Exactly solvable pieces for the SU(3) Heisenberg model on a modulated triangular lattice, J = (1, 1/4, 3/4, 3/4)

SU(3) spins, each with three colours, sit on an infinite triangular lattice with a periodic pattern of couplings. Its 2D cell has four sites (A1 to A3, B), and B(1,−1) is B shifted by (1,−1) cells. Each cell's twelve bonds form four symmetry classes:
class 1, J₁ = 1: A1–B, A2–B, A3–B(1,−1) (making three-arm stars)
class 2, J₂ = 1/4: A1–A2(0,1), A1–A3(0,1), A2–A3 (making triangles)
class 3, J₃ = 3/4: A1–B(1,0), A2–B(0,−1), A3–B (making three-arm stars)
class 4, J₄ = 3/4: A1–A2(1,0), A1–A3, A2–A3(−1,0) (making triangles)
H = Σ J Pᵢⱼ counts each bond once, and Pᵢⱼ swaps two sites' colours. Bound the ground-state energy per site, e.

Decimal bounds are rounded outwards (lower ones down, upper ones up). Gaps and percentages come from the printed numbers.

Let pₖ be the mean of ⟨P⟩ over class k. The classes have 3/4, 3/4, 3/4 and 3/4 bonds per site, so e = (3/4)p₁ + (3/16)p₂ + (9/16)p₃ + (9/16)p₄. An operator inequality on a small piece, averaged over its symmetry copies, constrains p₁, p₂, p₃ and p₄ in any state. Minimizing e under such constraints gives a lower bound. A piece's sites are numbered as listed. The sum C of all swaps within a set equals Σ (column − row) over the boxes of its Young diagram, which has at most three rows, and subsets' diagrams combine by the Littlewood–Richardson rule. Diagrams are given by row lengths, in the order of the C terms.

Single bonds allow −1 ≤ p₁, p₂, p₃, p₄ ≤ 1, so e ≥ −33/16, with the optimum p = (−1, −1, −1, −1).

Stars.
(a) On the four-arm star {A1, A3, B, A2(1,0), B(1,0)}, P₁₂+P₁₃+P₁₄+P₁₅ = C(1…5) − C(2…5) has minimum −2, at [2,2,1] [2,2] (C = −2, 0) and [3,1,1] [3,1] (C = 0, 2), and next −1, at [4,1] [4] (C = 5, 6). Its bonds 1–3 (class 1), 1–5 (class 3) and 1–2, 1–4 (class 4) give p₁ + p₃ + 2p₄ ≥ −2, which the last optimum's −4 violates.
(b) The four-arm star {B, A1, A2, A3, A3(−1,1)} has the levels of (a). Its bonds 1–2, 1–3, 1–5 (class 1) and 1–4 (class 3) give 3p₁ + p₃ ≥ −2, which the last optimum's −4 violates.
(c) On the five-arm star {A1, A3, B, A2(1,0), A2(0,1), A3(0,1)}, P₁₂+P₁₃+P₁₄+P₁₅+P₁₆ = C(1…6) − C(2…6) has minimum −2, at [3,2,1] [3,2] (C = 0, 2) and [4,1,1] [4,1] (C = 3, 5), and next −1, for example at [2³] [2,2,1] (C = −3, −2). Its bonds 1–3 (class 1), 1–5, 1–6 (class 2) and 1–2, 1–4 (class 4) give p₁ + 2p₂ + 2p₄ ≥ −2, which the last optimum's −5 violates.
(d) On the six-arm star {B, A1, A2, A3, A1(−1,0), A2(0,1), A3(−1,1)}, P₁₂+P₁₃+P₁₄+P₁₅+P₁₆+P₁₇ = C(1…7) − C(2…7) has minimum −2, at [3,3,1] [3,3] (C = 1, 3), [4,2,1] [4,2] (C = 3, 5) and [5,1,1] [5,1] (C = 7, 9), and next −1. Its bonds 1–2, 1–3, 1–7 (class 1) and 1–4, 1–5, 1–6 (class 3) give 3p₁ + 3p₃ ≥ −2, which the last optimum's −6 violates.
By (a), (b), (c) and (d), e = (3/16)(p₁ + p₃ + 2p₄) + (3/64)(3p₁ + p₃) + (3/32)(p₁ + 2p₂ + 2p₄) + (7/64)(3p₁ + 3p₃) ≥ −3/8 − 3/32 − 3/16 − 7/32 = −7/8, now at p = (−2/3, 0, 0, −2/3).

Simplices gain nothing, as p = (−2/3, 0, 0, −2/3) still satisfies all 4 inequalities kept for these pieces, which aren't listed here.

Complete multipartite pieces gain nothing, as p = (−2/3, 0, 0, −2/3) still satisfies all 4 inequalities kept for these pieces, which aren't listed here.

Pieces with weighted inner bonds.
(e) On the braced square {A1, A2(1,0), A3, B(1,0)}, 3(P₂₃+P₂₄) + P₁₂+P₁₃+P₁₄ = C(1…4) + 2C(2…4) − 3C(3,4) has minimum −5, at [2,1,1] [1³] [1,1] (C = −2, −3, −1) and [2,1,1] [2,1] [2] (C = −2, 0, 1), and next −3, at [2,2] [2,1] [2] (C = 0, 0, 1). Its bonds 2–4 (class 1), 1–4 (class 3) and 1–2, 1–3, 2–3 (class 4), counted with their weights, give 3p₁ + p₃ + 5p₄ ≥ −5, which the last optimum's −16/3 violates.
(f) On the 7-site piece {A1, A3, B, A2(0,1), B(1,0), A2(1,0), A3(0,1)}, P₁₂+P₁₃+P₁₄+P₁₅+P₁₆+P₁₇+P₅₆+P₅₇ = C(1…7) − C(2…7) + C(5…7) − C(6,7) has minimum −3, at [3,2,2] [3,2,1] [1³] [1,1] (C = −1, 0, −3, −1), [3,3,1] [3,3] [2,1] [2] (C = 1, 3, 0, 1), [4,2,1] [4,2] [2,1] [2] (C = 3, 5, 0, 1) and others, and next −2. Its bonds 1–3, 5–6, 5–7 (class 1), 1–4, 1–7 (class 2), 1–5 (class 3) and 1–2, 1–6 (class 4) give 3p₁ + 2p₂ + p₃ + 2p₄ ≥ −3, which the last optimum's −10/3 violates.
The new optimum also rests on a piece of an earlier kind.
(g) The six-arm star {A1, A3, B, A2(1,0), A2(0,1), A3(0,1), B(1,0)} has the levels of (d). Its bonds 1–3 (class 1), 1–5, 1–6 (class 2), 1–7 (class 3) and 1–2, 1–4 (class 4) give p₁ + 2p₂ + p₃ + 2p₄ ≥ −2, which the last optimum's −2 just meets.
By (d), (g), (e) and (f), e = (21/160)(3p₁ + 3p₃) + (3/40)(p₁ + 2p₂ + p₃ + 2p₄) + (3/40)(3p₁ + p₃ + 5p₄) + (3/160)(3p₁ + 2p₂ + p₃ + 2p₄) ≥ −21/80 − 3/20 − 3/8 − 9/160 = −27/32, now at p = (−1/2, 0, −1/6, −2/3).

Trial states give upper bounds.
A group of n sites, antisymmetrized in n colours, has P = −1 inside. Between groups of n and m sites with s colours in common, ⟨P⟩ = s/(nm).
Colour {A1, B} with 1,2, {A2, A3(−1,0)} with 1,3, {A3, A2(1,0)} with 1,3, {A1(0,1), B(0,1)} with 1,2, {A2(0,1), A3(−1,1)} with 1,3 and {A1(0,2), B(0,2)} with 2,3, and repeat by (1,1) and (1,−2). Then p₁ = (3 × (−1) + 6 × 1/4)/9 = −1/6, p₂ = (6 × 1/4 + 3 × 1/2)/9 = 1/3, p₃ = (8 × 1/4 + 1/2)/9 = 5/18 and p₄ = (3 × (−1) + 6 × 1/4)/9 = −1/6, so e ≤ 0.
Colour {A1, A2(1,0), B(1,0)} with 1,2,3, {A3, A1(1,−1), B(1,−1)} with 1,2,3, {A1(0,1), A3(0,1), A2(1,1)} with 1,2,3 and {B(0,1), A2(0,2), A3(−1,2)} with 1,2,3, and repeat by (1,0) and (1,−3). Then p₁ = (4 × (−1) + 5 × 1/3)/9 = −7/27, p₂ = 1/3, p₃ = (2 × (−1) + 7 × 1/3)/9 = 1/27 and p₄ = (5 × (−1) + 4 × 1/3)/9 = −11/27, so e ≤ −49/144 < −0.3402.
Random colours have e = 11/16, and the second state gains 37/36 on that.

Each row keeps the pieces above it, except in the last column. Gaps run from the exact fractions above to the −49/144 of the second state, relative to that gain.
pieces added | inequalities kept for these pieces (the strongest for each left side) | e ≥ | gap | e ≥ from these and single bonds
single bonds | 8 | −2.0625 | 168% | −2.0625
stars | 34 | −0.8750 | 52% | −0.8750
simplices | 4 | −0.8750 | 52% | −2.0625
complete multipartite pieces | 4 | −0.8750 | 52% | −1.3125
pieces with weighted inner bonds | 159 | −0.8438 | 49% | −1.0547
The last column also rests on:
  2p₁ + p₂ + p₄ ≥ −2, from equal weights on the square {A1, A2, A3, B} (opposite corners first)
  p₁ + p₃ + 2p₄ ≥ −2, from equal weights on the square {A1, A3, B, A2(1,0)} (opposite corners first)
  p₁ + p₂ + 5p₃ + p₄ ≥ −4, from weights 2 (3–4, 3–5) and 1 (1–2, 1–3, 1–4, 1–5) on the 5-site piece {A1, B(1,0), B, A3, A2(0,1)}
  5p₁ + p₂ + p₃ + p₄ ≥ −4, from weights 2 (3–4, 3–5) and 1 (1–2, 1–3, 1–4, 1–5) on the 5-site piece {A1, B, B(1,0), A2(1,0), A3(0,1)}
  for complete multipartite pieces, e = (3/16)p₁ + (3/8)p₃ + (3/16)(2p₁ + p₂ + p₄) + (3/16)(p₁ + p₃ + 2p₄) ≥ −3/16 − 3/8 − 3/8 − 3/8 = −21/16
  for pieces with weighted inner bonds, e = (3/40)(3p₁ + p₃ + 5p₄) + (201/2560)(p₁ + p₂ + 5p₃ + p₄) + (207/2560)(5p₁ + p₂ + p₃ + p₄) + (9/640)(3p₁ + 2p₂ + p₃ + 2p₄) ≥ −3/8 − 201/640 − 207/640 − 27/640 = −135/128
Of the inequalities kept in all rows together, 190 aren't printed above, as no bound in the table needs them.

So −0.8438 ≤ e ≤ −0.3402. The second state leaves slack 4/3 in (d), 44/27 in (g), 20/9 in (e) and 19/9 in (f). Multiplied by 21/160, 3/40, 3/40 and 3/160, that is 35%, 24%, 33% and 8% of the gap of 145/288. With e ≤ −49/144, single bonds and the lettered inequalities force p₄ ≤ 0.618.

Varying J₂ alone also uses:
  p₁ + 2p₂ + p₃ ≥ −2, from equal weights on the four-arm star {A1, B, A2(0,1), A3(0,1), B(1,0)}
  3p₁ + 5p₂ + p₃ ≥ −5, from weights 3 (2–3, 2–4) and 1 (1–2, 1–3, 1–4) on the braced square {A1, A3(0,1), A2(0,1), B(1,0)}
The bound is then a broken line:
J₂ | optimal p | e ≥
0 to 3/4 | (−1/2, 0, −1/6, −2/3) | −27/32
3/4 to 15/8 | (−1/2, −2/3, −1/6, 0) | −15/32 − (1/2)J₂
15/8 to 2 | (0, −1, 0, 0) | −(3/4)J₂